One electron in FH₄¹²⁺, with neighbouring nuclei 0.8 bohr apart

Nuclei of charges 1, 1, 9, 1 and 1 are fixed in that order on a line, 0.8 bohr apart. In atomic units and in the continuum, an electron has h = −∇²/2 − Σ Zₖ/rₖ. Bound its lowest level E.

Final and intermediate bounds are rounded outwards (lower ones down, upper ones up), with their coefficients rounded in the safe direction. Gaps come from the printed bounds.

1. The united atom. With kinetic shares 1/13, 1/13, 9/13, 1/13, 1/13, h is an average of atoms of charge 13, so E ≥ −13²/2 = −84.5.

2. A ball around each nucleus. For any vector field F, −∇² ≥ div F − F². Take F outward, of size Z(1 − x²) with x = r/a, in disjoint balls of radius a, and zero outside. In a ball that leaves the potential −W, with W ≤ Z²(1 − x²)²/2 + 2Zx/a + Σ Zₖ/(dₖ − ax), summed over the other nuclei at distances dₖ. That sum is convex, so it lies below its chord. The resulting quartic is convex for x ≥ 0.6, and below that x² − x⁴/2 ≥ 0.82x². Outside the balls the attraction is harmonic, so it peaks on a surface, where it's below W. Hence E ≥ −max W.
Nuclei 1 and 5, a = 0.2: the chord runs from 1/0.8 + 9/1.6 + 1/2.4 + 1/3.2 ≤ 7.605 to 1/0.6 + 9/1.4 + 1/2.2 + 1/3 ≤ 8.884, so
W ≤ 8.105 + 11.28x − x² + x⁴/2 ≤ max(8.105 + 0.6·11.28 − 0.36·0.82, 18.885) ≤ 18.89.
Nuclei 2 and 4, a = 0.2: the chord runs from 10/0.8 + 1/1.6 + 1/2.4 ≤ 13.55 to 10/0.6 + 1/1.4 + 1/2.2 ≤ 17.84, so
W ≤ 14.05 + 14.29x − x² + x⁴/2 ≤ max(14.05 + 0.6·14.29 − 0.36·0.82, 27.84) = 27.84.
Nucleus 3, a = 0.6: the chord runs from 2/0.8 + 2/1.6 = 3.75 to 2/0.2 + 2 = 12, so
W ≤ 44.25 + 38.25x − 81x² + 81x⁴/2 ≤ max(44.25 + 38.25²/(4·66.42), 42) ≤ 49.76.
So E ≥ −49.76.

3. A trial state. Put e^(−s) at nucleus 3, with s = 9r. Its kinetic energy is (1/2)·9², and its potential is 9·v(s), with v = 1/s − (1/s + 1)e^(−2s).
Charge 9 at the centre: v = 1.
Charge 2 at distance 0.8: s = 7.2 and v ≥ 0.13888.
Charge 2 at distance 1.6: s = 14.4 and v ≥ 0.069444.
So E ≤ (1/2)·9² − 9·(9 + 2·0.13888 + 2·0.069444) ≤ −44.24.

Result: −49.76 ≤ E ≤ −44.24. Relative to the trial state's total binding, 44.24, the gaps are 91.0% (united atom) and 12.5% (balls). The nuclei repel by 20/0.8 + 19/1.6 + 2/2.4 + 1/3.2 ≥ 38.02, so the total is at least −11.74, above the −81/2 of separated nuclei.

Second case. Nuclei of charges 1, 1, 9, 1 and 1 are fixed in that order on a line, 1.2 bohr apart.

1. The united atom. As in the last case.

2. A ball around each nucleus.
Nuclei 1 and 5, a = 0.3: the chord runs from 1/1.2 + 9/2.4 + 1/3.6 + 1/4.8 ≤ 5.070 to 1/0.9 + 9/2.1 + 1/3.3 + 1/4.5 ≤ 5.923, so
W ≤ 5.57 + 7.520x − x² + x⁴/2 ≤ max(5.57 + 0.6·7.520 − 0.36·0.82, 12.59) = 12.59.
Nuclei 2 and 4, a = 0.3: the chord runs from 10/1.2 + 1/2.4 + 1/3.6 ≤ 9.028 to 10/0.9 + 1/2.1 + 1/3.3 ≤ 11.90, so
W ≤ 9.528 + 9.539x − x² + x⁴/2 ≤ max(9.528 + 0.6·9.539 − 0.36·0.82, 18.567) ≤ 18.57.
Nucleus 3, a = 0.9: the chord runs from 2/1.2 + 2/2.4 = 2.5 to 2/0.3 + 2/1.5 = 8, so
W ≤ 43 + 25.5x − 81x² + 81x⁴/2 ≤ max(43 + 25.5²/(4·66.42), 28) ≤ 45.45.
So E ≥ −45.45.

3. A trial state. Put e^(−s) at nucleus 3, with s = 9r. Its kinetic energy is (1/2)·9², and its potential is 9·v(s), with v = 1/s − (1/s + 1)e^(−2s).
Charge 9 at the centre: v = 1.
Charge 2 at distance 1.2: s = 10.8 and v ≥ 0.092592.
Charge 2 at distance 2.4: s = 21.6 and v ≥ 0.046296.
So E ≤ (1/2)·9² − 9·(9 + 2·0.092592 + 2·0.046296) ≤ −42.99.

Result: −45.45 ≤ E ≤ −42.99. Relative to the trial state's total binding, 42.99, the gaps are 96.6% (united atom) and 5.7% (balls). The nuclei repel by 20/1.2 + 19/2.4 + 2/3.6 + 1/4.8 ≥ 25.34, so the total is at least −20.11, above the −81/2 of separated nuclei.

Third case. Nuclei of charges 1, 1, 9, 1 and 1 are fixed in that order on a line, 2 bohr apart.

1. The united atom. As in the last case.

2. A ball around each nucleus.
Nuclei 1 and 5, a = 0.5: the chord runs from 1/2 + 9/4 + 1/6 + 1/8 ≤ 3.042 to 1/1.5 + 9/3.5 + 1/5.5 + 1/7.5 ≤ 3.554, so
W ≤ 3.542 + 4.512x − x² + x⁴/2 ≤ max(3.542 + 0.6·4.512 − 0.36·0.82, 7.554) ≤ 7.56.
Nuclei 2 and 4, a = 0.5: the chord runs from 10/2 + 1/4 + 1/6 ≤ 5.417 to 10/1.5 + 1/3.5 + 1/5.5 ≤ 7.135, so
W ≤ 5.917 + 5.718x − x² + x⁴/2 ≤ max(5.917 + 0.6·5.718 − 0.36·0.82, 11.135) ≤ 11.14.
Nucleus 3, a = 1.5: the chord runs from 2/2 + 2/4 = 1.5 to 2/0.5 + 2/2.5 = 4.8, so
W ≤ 42 + 15.3x − 81x² + 81x⁴/2 ≤ max(42 + 15.3²/(4·66.42), 16.8) ≤ 42.89.
So E ≥ −42.89.

3. A trial state. Put e^(−s) at nucleus 3, with s = 9r. Its kinetic energy is (1/2)·9², and its potential is 9·v(s), with v = 1/s − (1/s + 1)e^(−2s).
Charge 9 at the centre: v = 1.
Charge 2 at distance 2: s = 18 and v ≥ 0.055555.
Charge 2 at distance 4: s = 36 and v ≥ 0.027777.
So E ≤ (1/2)·9² − 9·(9 + 2·0.055555 + 2·0.027777) ≤ −41.99.

Result: −42.89 ≤ E ≤ −41.99. Relative to the trial state's total binding, 41.99, the gaps are 101% (united atom) and 2.1% (balls). The nuclei repel by 20/2 + 19/4 + 2/6 + 1/8 ≥ 15.20, so the total is at least −27.69, above the −81/2 of separated nuclei.